Relaxation rate of a birth–death process with cooperatively repressed production

A count n = 0, 1, 2, … rises by one at rate b(n) = 12n²/(n² + 4) + 50/(n² + 25) (cooperative self-activation + cooperatively repressed production) and falls by one at rate d(n) = 4n (decay). Bound the generator's gap Δ, with no cut-off on n.

Bounds are rounded outwards (lower ones down, upper ones up). Percentages come from the printed bounds.

For any observable f, the differences f(n+1) − f(n) decay under a tridiagonal matrix whose row n is −d(n), a(n) = b(n) + d(n+1), −b(n+1). Constants drop out, so its lowest level is Δ. A positive trial vector with successive ratios v(n) gives Chen's Barta-type bound Δ ≥ inf κ(n), κ = a(n) − d(n)/v(n−1) − b(n+1)v(n).
With v = 1, κ = (4n⁸ + 16n⁷ + 256n⁶ + 716n⁵ + 4990n⁴ + 4800n³ + 23082n² − 37600n + 21800)/[(n² + 25)(n² + 2n + 26)(n² + 4)(n² + 2n + 5)], and runs 109/65, 0.5989, 1.946, 2.959, 3.475, 3.725, …. Its least value is at n = 1, so Δ ≥ 0.598.

From π(n+1)/π(n) = b(n)/d(n+1), the equilibrium π runs 0.4646, 0.2323, 0.1255, 0.0808, 0.0494, 0.0267, 0.0126, 0.0052, …, with median 1. Hardy's inequality gives Δ ≥ 1/(4B), where B is the largest product of a tail's probability and the resistance Σ1/(πb) between it and the median. From the unrounded π, the largest on each side are 1/b(0) = 1/2 for n = 0 and 0.178 × 2.03 for n ≥ 3. So Δ ≥ 1/(4 × 0.5) ≥ 0.500.

To force κ ≥ x, take p(n) = b(n+1)v(n) from the pivots p(n) = a(n) − x − b(n)d(n)/p(n−1). Long values of b, d and a are shown to five digits, but used unrounded:
n | b | d | a | p at x = 1.88, rounded down | at 1.9, up
0 | 2 | 0 | 6 | 4.12 | 4.1
1 | 281/65 | 4 | 801/65 | 6.24 | 6.21
2 | 224/29 | 8 | 572/29 | 7.94 | 7.88
3 | 2161/221 | 12 | 5697/221 | 9.12 | 8.99
4 | 2218/205 | 16 | 6318/205 | 9.95 | 9.67
5 | 329/29 | 20 | 1025/29 | 10.6 | 9.99
6 | 3544/305 | 24 | 39.620 | 11.4 | 9.81
7 | 11.770 | 28 | 43.770 | 12.9 | 8.28
8 | 11.856 | 32 | 47.856 | – | 0.136
9 | 11.907 | 36 | 51.907 | – | −3101
As p(7) ≥ b(8), continue with v = 1. Then κ(8 + j) − 1.88 is at least a ratio of polynomials with no negative coefficient, so Δ ≥ 1.88. The pivot −3101 shows that a finite block has a level at or below 1.9, so Δ ≤ 1.9.

The same two tests, with x optimized:
pivots kept | tail v | Δ ≥ | Δ ≤ | width over the best upper bound | seconds
2 | 1 | 1.08 | 3.94 | 151% | 0.5
4 | 1 | 1.65 | 2.44 | 42% | 0.5
6 | 1 | 1.859 | 2.01 | 8.0% | 0.5
8 | 1 | 1.8876 | 1.909 | 1.1% | 0.5
10 | 1 | 1.89029 | 1.8924 | 0.11% | 0.5
12 | 1 | 1.89047 | 1.89062 | 0.0079% | 0.5
14 | 1 | 1.89048 | 1.89050 | 0.0011% | 0.4

So 1.89048 ≤ Δ ≤ 1.89050, a width of 0.0011% of the upper bound. Hardy reaches 26% of that bound, and v = 1 reaches 32%. The test function n has ⟨b⟩/Var n ≈ 4.77/2.41, about 1.05 times that bound (uncertified).